Building T2′ squares by hand from pair amplitudes: hydrogen sulfide with its S–H3 bond stretched to 2.30 Å, in 6-311G

Hydrogen sulfide (H₂S, SMILES S), with its S–H3 bond stretched from 1.33 to 2.30 Å. Its nuclei are fixed at these points, in Å:
S 0.104 −0.101 0
H2 −1.161 −0.502 0
H3 −0.501 2.118 0
We keep 8 electrons in 22 localized RHF/6-311G orbitals, and freeze 10 core electrons. Filled in Hartree–Fock: 1 = s(S), 2 = pz(S), 3 = σ(S–H2), 4 = σ(S–H3). Empty: 5 = σ*(S–H2), 6 = σ*(S–H3). Outer (empty, and beyond the valence shells): 7–18 = s, s′, s′′, px, py, pz, px′, py′, pz′, px′′, py′′, pz′′ on S; 19–20 = s, s′ on H2; 21–22 = s, s′ on H3.

H is the Hamiltonian in these orbitals, defined by its integrals rounded to doubles, and E₀ is its lowest singlet energy, in this finite basis and not the continuum. Energies are in millihartree, measured from the Hartree–Fock energy, rounded to −398.52861 hartree. Hartree–Fock means the solution that our iterations reach, which need not be the lowest. Bounds are proved, rounding errors included, and other numbers are only computed. The bounds are rounded outwards, and the windows between them come from the printed numbers. A solve can stop short of its optimum, usually by under 0.1 millihartree, so two solves of the same program can differ slightly.

A lower bound L comes from a semidefinite program that writes H − L as a sum of squares, plus terms that vanish at this electron number and spin. The P, Q and G conditions supply the squares O†O in which O is a sum of terms a_p a_q (P), of terms a†_p a†_q (Q), or of terms a†_p a_q and a constant (G). The T2′ condition supplies (C + u)†(C + u) + (C + v)(C + v)†, whose three-body parts cancel. Here C is a sum of cubic terms a†_p a_q a_r, and u and v are sums of single annihilators. We use the doublet part of T2′, in which C has spin ½ and is a sum of terms E_pq a_r, where E_pq = a†_p↑ a_q↑ + a†_p↓ a_q↓. The dual program minimizes the energy over one- and two-electron density matrices that give the vanishing terms a zero mean and no allowed square a negative one. No real state need have these relaxed density matrices.

An upper bound comes from a trial state, for which we try two or more choices of orbitals and starting point, suggested by a rough solve with T2′, and keep the most promising. Apart from the bound, we compute the state's second-order perturbation correction, from a random sample of its terms if there are too many to sum.

A selected-CI trial state of about 200,000 determinants in natural orbitals gives E₀ ≤ −125.6, and second-order perturbation theory would lower its energy by less than 0.01. P, Q and G give E₀ ≥ −141.3, so the window between the bounds is 15.7 wide.

We try to raise that bound with squares whose cubic coefficients come from a formula. Let i and j be filled orbitals and a and b empty ones, and suppose that the ground state has the amplitude t_ij,ab on the excitation i↑ j↓ → a↑ b↓. To first order in t it is annihilated by a_a − Σ t_ij,ab E_bj a_i, and by the adjoint of a_i + Σ t_ij,ab E_jb a_a. So we make one T2′ square for each orbital, averaged over the two spins, with an adjustable scale κ. An empty orbital's has u = a_a, v = 0 and C = −κ Σ_ijb t_ij,ab E_bj a_i. A filled orbital's has u = 0, v = a_i and C = κ Σ_jab t_ij,ab E_jb a_a.

In order of the orbitals, the diagonal of the Fock matrix is f = −758, −400, −734, −426, 341, −6, 13036, 110329, 77416, 435, 449, 460, 5248, 5239, 5259, 14670, 14691, 14628, 443, 2397, 405, 2477. We put the Fermi level at −200, and weight each square by its orbital's distance w from that, times a common factor θ.

We compare three sources of amplitudes. One is first-order perturbation theory, t = −(ai|bj)/Δ with Δ = f_a + f_b − f_i − f_j. The others are ⟨a†_a↑ a†_b↓ a_j↓ a_i↑⟩ in the trial state, and in the relaxed density matrices of P, Q and G. Here are some large ones.
i,j → a,b | (ai|bj) | Δ | first order | trial state | relaxed
1,1 → 5,5: s(S), s(S) → σ*(S–H2), σ*(S–H2) | 49 | 2198 | −0.022 | −0.031 | −0.045
1,1 → 7,7: s(S), s(S) → outer s(S), outer s(S) | 50 | 27588 | −0.002 | −0.020 | −0.016
2,1 → 12,7: pz(S), s(S) → outer pz(S), outer s(S) | −43 | 14654 | 0.003 | 0.022 | 0.025
2,2 → 12,12: pz(S), pz(S) → outer pz(S), outer pz(S) | 60 | 1720 | −0.035 | −0.046 | −0.047
3,1 → 5,5: σ(S–H2), s(S) → σ*(S–H2), σ*(S–H2) | −19 | 2174 | 0.009 | 0.030 | 0.028
3,2 → 5,12: σ(S–H2), pz(S) → σ*(S–H2), outer pz(S) | 36 | 1935 | −0.019 | −0.021 | −0.027
3,3 → 5,5: σ(S–H2), σ(S–H2) → σ*(S–H2), σ*(S–H2) | 141 | 2150 | −0.066 | −0.098 | −0.108
4,1 → 6,6: σ(S–H3), s(S) → σ*(S–H3), σ*(S–H3) | −10 | 1172 | 0.009 | 0.048 | 0.046
4,2 → 6,12: σ(S–H3), pz(S) → σ*(S–H3), outer pz(S) | 39 | 1280 | −0.030 | −0.026 | −0.035
4,4 → 6,6: σ(S–H3), σ(S–H3) → σ*(S–H3), σ*(S–H3) | 155 | 840 | −0.185 | −0.333 | −0.330

On its own, a square can raise the bound only if it has a negative mean at those relaxed density matrices. In thousandths, for one spin, its mean is α − 2βκ + γκ², where α is the orbital's particle or hole number. This is least at κ = β/γ, which we round, or set to 0 if γ < 0.05. We keep the squares whose mean is then negative. We subtract them from H with their weights θw, and bound the rest with P, Q and G. The old relaxed density matrices are still allowed there, so the gain is at most −θ Σ w × mean, which we round up.

Amplitudes from perturbation theory.
orbital | w | α | β | γ | κ | mean
1 s(S) | 558 | 15.39 | 6.24 | 3.03 | 2.1 | 2.54
2 pz(S) | 200 | 20.57 | 6.79 | 4.87 | 1.4 | 11.10
3 σ(S–H2) | 534 | 18.14 | 11.86 | 7.98 | 1.5 | 0.52
4 σ(S–H3) | 226 | 142.64 | 65.78 | 38.81 | 1.7 | 31.15
5 σ*(S–H2) | 541 | 18.58 | 11.67 | 7.19 | 1.6 | −0.36
6 σ*(S–H3) | 194 | 149.54 | 66.79 | 38.61 | 1.7 | 34.04
7 outer s(S) | 13236 | 5.29 | 0.48 | 0.06 | 8.0 | 1.45
10 outer px(S) | 635 | 4.28 | 2.22 | 1.48 | 1.5 | 0.95
19 outer s(H2) | 643 | 1.60 | 0.77 | 0.47 | 1.6 | 0.34
The other outer orbitals add 0.0 to −Σ w × mean.
The gain is at most 0.2 θ, and we don't try these.

Amplitudes from the trial state.
orbital | w | α | β | γ | κ | mean
1 s(S) | 558 | 15.39 | 12.91 | 9.98 | 1.3 | −1.31
2 pz(S) | 200 | 20.57 | 9.53 | 7.22 | 1.3 | 7.99
3 σ(S–H2) | 534 | 18.14 | 17.47 | 15.03 | 1.2 | −2.14
4 σ(S–H3) | 226 | 142.64 | 118.16 | 115.59 | 1.0 | 21.91
5 σ*(S–H2) | 541 | 18.58 | 18.03 | 15.34 | 1.2 | −2.60
6 σ*(S–H3) | 194 | 149.54 | 120.03 | 117.61 | 1.0 | 27.09
7 outer s(S) | 13236 | 5.29 | 3.74 | 2.94 | 1.3 | 0.53
10 outer px(S) | 635 | 4.28 | 3.01 | 2.03 | 1.5 | −0.18
19 outer s(H2) | 643 | 1.60 | 1.08 | 0.77 | 1.4 | 0.09
The other outer orbitals add 1.9 to −Σ w × mean.
The gain is at most 5.3 θ.
θ | largest possible gain | E₀ ≥ | gain
0.15 | 0.8 | −142.5 | −1.2
0.07 | 0.4 | −141.3 | 0.0
0.11 | 0.6 | −141.5 | −0.2
0.04 | 0.3 | −141.2 | 0.1
0.02 | 0.2 | −141.3 | 0.0
0.06 | 0.4 | −141.2 | 0.1

Amplitudes from the relaxed density matrices.
orbital | w | α | β | γ | κ | mean
1 s(S) | 558 | 15.39 | 18.93 | 18.09 | 1.0 | −4.38
2 pz(S) | 200 | 20.57 | 14.19 | 13.63 | 1.0 | 5.82
3 σ(S–H2) | 534 | 18.14 | 22.26 | 21.91 | 1.0 | −4.47
4 σ(S–H3) | 226 | 142.64 | 121.13 | 119.66 | 1.0 | 20.04
5 σ*(S–H2) | 541 | 18.58 | 22.79 | 22.44 | 1.0 | −4.56
6 σ*(S–H3) | 194 | 149.54 | 123.11 | 121.86 | 1.0 | 25.18
7 outer s(S) | 13236 | 5.29 | 5.97 | 5.73 | 1.0 | −0.92
10 outer px(S) | 635 | 4.28 | 5.16 | 4.92 | 1.0 | −1.12
19 outer s(H2) | 643 | 1.60 | 1.84 | 1.77 | 1.0 | −0.31
The other outer orbitals add 8.3 to −Σ w × mean.
The gain is at most 28.7 θ.
θ | largest possible gain | E₀ ≥ | gain
0.15 | 4.4 | −1556.8 | −1415.5
0.07 | 2.1 | −157.1 | −15.8
0.04 | 1.2 | −142.9 | −1.6
0.02 | 0.6 | −141.2 | 0.1
0.03 | 0.9 | −141.8 | −0.5
0.01 | 0.3 | −141.1 | 0.2

The best of these tries gains 0.2, with amplitudes from the relaxed density matrices and θ = 0.01. If the program may instead choose any squares of the same terms E_bj a_i and E_jb a_a, with any u and v, then E₀ ≥ −136.9, a window of 11.3. With all cubic terms, E₀ ≥ −126.1, a window of 0.5.